Temple and Schur bounds for Ni₅ as a 5-site fragment of the honeycomb lattice

All 5 sites are Ni²⁺ (s = 1). H = Σ J Sᵢ·Sⱼ over 4 bonds (model values, cm⁻¹):
J = 10 on 3–4
J = 8 on 2–4, 3–5
J = 7 on 1–3
Bound E(S), the lowest energy of total spin S, and find the ground state's spin.

Bounds are rounded outwards (lower ones down, upper ones up), and the squared elements w and the terms of Schur's sum are rounded up. Errors and differences come from the printed numbers.

With S(…) summing spins, H is H₀ = 8 S(1,4,5)·S₃ plus V = −S₁·S₃ + 8 S₂·S₄ + 2 S₃·S₄. If S(1,5), S(1,4,5) and S(1,3,4,5) have spins a, b and c, H₀ has Kambe's levels ε = −4 b(b+1) + 4 c(c+1) − 8. Piece by piece,
  2 S₄·S(2,3) ≥ −2×1×(2 + 1) = −6
  −S₁·S₃ ≥ −1×1 = −1
  6 S₂·S₄ ≥ −6×1×(1 + 1) = −12
Pairs in several pieces get their full J: 6 + 2 = 8 on 2–4. So V ≥ −6 − 1 − 12 = −19.

By Weyl, a sector's nth level is at least its nth ε − 19; ρ is this bound for n = 2. Its first Kambe state has ⟨H⟩ = η ≥ E, where each bond of V adds J × projection factors × the dot product of the groups it joins. V's squared elements w to other states follow from 6j symbols, and only nonzero ones are listed. Temple gives E ≥ η − Σw/(ρ − η) if η < ρ. The Schur complement gives E ≥ L if L < ρ and Σ w/(ε − 19 − L) ≤ η − L.

S = 1, 15 multiplets: (a, b, c) = (2, 3, 2) at ε = −32, (1, 2, 1) at −24, (2, 2, 1) at −24, (0, 1, 0) at −16, …
  η = −32 − 1×(1/3)×(−4) + 8×(4/9)×(−3) + 2×(1/3)×(−4) = −44, and ρ = −43.
  To (2, 2, 1) at −24: w = 8²×7/15 < 29.87
  To (1, 2, 2) at −8: w < 0.4667
  To (2, 2, 2) at −8: w = (−1 + 8 − 2×2)²×7/45 = 1.4
  Temple: E ≥ −44 − 31.7367/1 ≥ −75.74, worse than Weyl's −51.
  Schur: L = −49.04 works, as 29.87/6.04 + 0.4667/22.04 + 1.4/22.04 ≤ 4.946 + 0.022 + 0.064 = 5.032 ≤ 5.04.

S = 0, 6 multiplets: (a, b, c) = (1, 2, 1) at ε = −24, (2, 2, 1) at −24, (0, 1, 1) at −8, (1, 1, 1) at −8, …
  η = −24 − 1×(1/4)×(−3) + 8×(3/4)×(−2) + 2×(1/2)×(−3) = −38.25. The lowest ε is degenerate, so Weyl's E ≥ −43 stands.

S = 2, 15 multiplets: (a, b, c) = (2, 3, 2) at ε = −32, (1, 2, 1) at −24, (2, 2, 1) at −24, (0, 1, 1) at −8, …
  η = −32 − 1×(1/3)×(−4) + 8×(4/9)×(−1) + 2×(1/3)×(−4) = −332/9, between −36.889 and −36.888, and ρ = −43.
  To (2, 2, 1) at −24: w = 8²×21/25 = 53.76
  To (1, 2, 2) at −8: w < 0.4667
  To (2, 2, 2) at −8: w = (−3×1 + 8 − 6×2)²×7/405 < 0.847
  To (2, 3, 3) at −8: w = 8²×8/81 < 6.321
  To (2, 2, 3) at 16: w = 8²×4/2025 < 0.1265
  Temple fails, as η ≥ ρ.
  Schur: L = −48.01 works, as 53.76/5.01 + 0.4667/21.01 + 0.847/21.01 + 6.321/21.01 + 0.1265/45.01 ≤ 10.731 + 0.023 + 0.041 + 0.301 + 0.003 = 11.099 ≤ 11.121.

S = 3, 10 multiplets: (a, b, c) = (2, 3, 2) at ε = −32, (1, 2, 2) at −8, (2, 2, 2) at −8, (2, 3, 3) at −8, …
  η = −32 − 1×(1/3)×(−4) + 8×(4/9)×2 + 2×(1/3)×(−4) = −236/9, between −26.223 and −26.222, and ρ = −27.
  To (1, 2, 2) at −8: w < 0.4667
  To (2, 2, 2) at −8: w = (−3×1 − 2×8 − 6×2)²×7/405 < 16.61
  To (2, 3, 3) at −8: w = 8²×80/567 < 9.03
  To (2, 2, 3) at 16: w = 8²×8/2835 < 0.1806
  Temple fails, as η ≥ ρ.
  Schur: L = −31.74 works, as 0.4667/4.74 + 16.61/4.74 + 9.03/4.74 + 0.1806/28.74 ≤ 0.099 + 3.505 + 1.906 + 0.007 = 5.517 ≤ 5.517.

Diagonalization certifies −45.71981 ≤ E(1) ≤ −45.71980. Errors from that upper end, relative to η − E ≈ −44 + 45.7198 = 1.7198, with Schur and Ritz keeping the lowest Kambe states exactly:
  Weyl: ≥ −51 (307%)
  Temple: ≥ −75.74 (1746%)
  1 state: ≥ −49.04 (193%), ≤ −44 (100%)
  3 states: ≥ −46.13 (24%), ≤ −45.51 (12%)
  6 states: ≥ −45.754 (2.0%), ≤ −45.662 (3.4%)
  11 states: ≥ −45.72021 (0.024%), ≤ −45.71915 (0.038%)
Second-order perturbation theory, −44 − 29.87/8 − 0.4667/24 − 1.4/24 ≈ −47.81, is too low by 122% of η − E.

For other spins Weyl gives E(4) ≥ −27 from (2, 3, 3), E(5) ≥ 5 from (2, 3, 4). That leaves S = 1 and 2 open. With every sector diagonalized, E(1) ≤ −45.7198 and any other spin has E ≥ −40.526, so 1 is lowest, by at least 5.1938 cm⁻¹.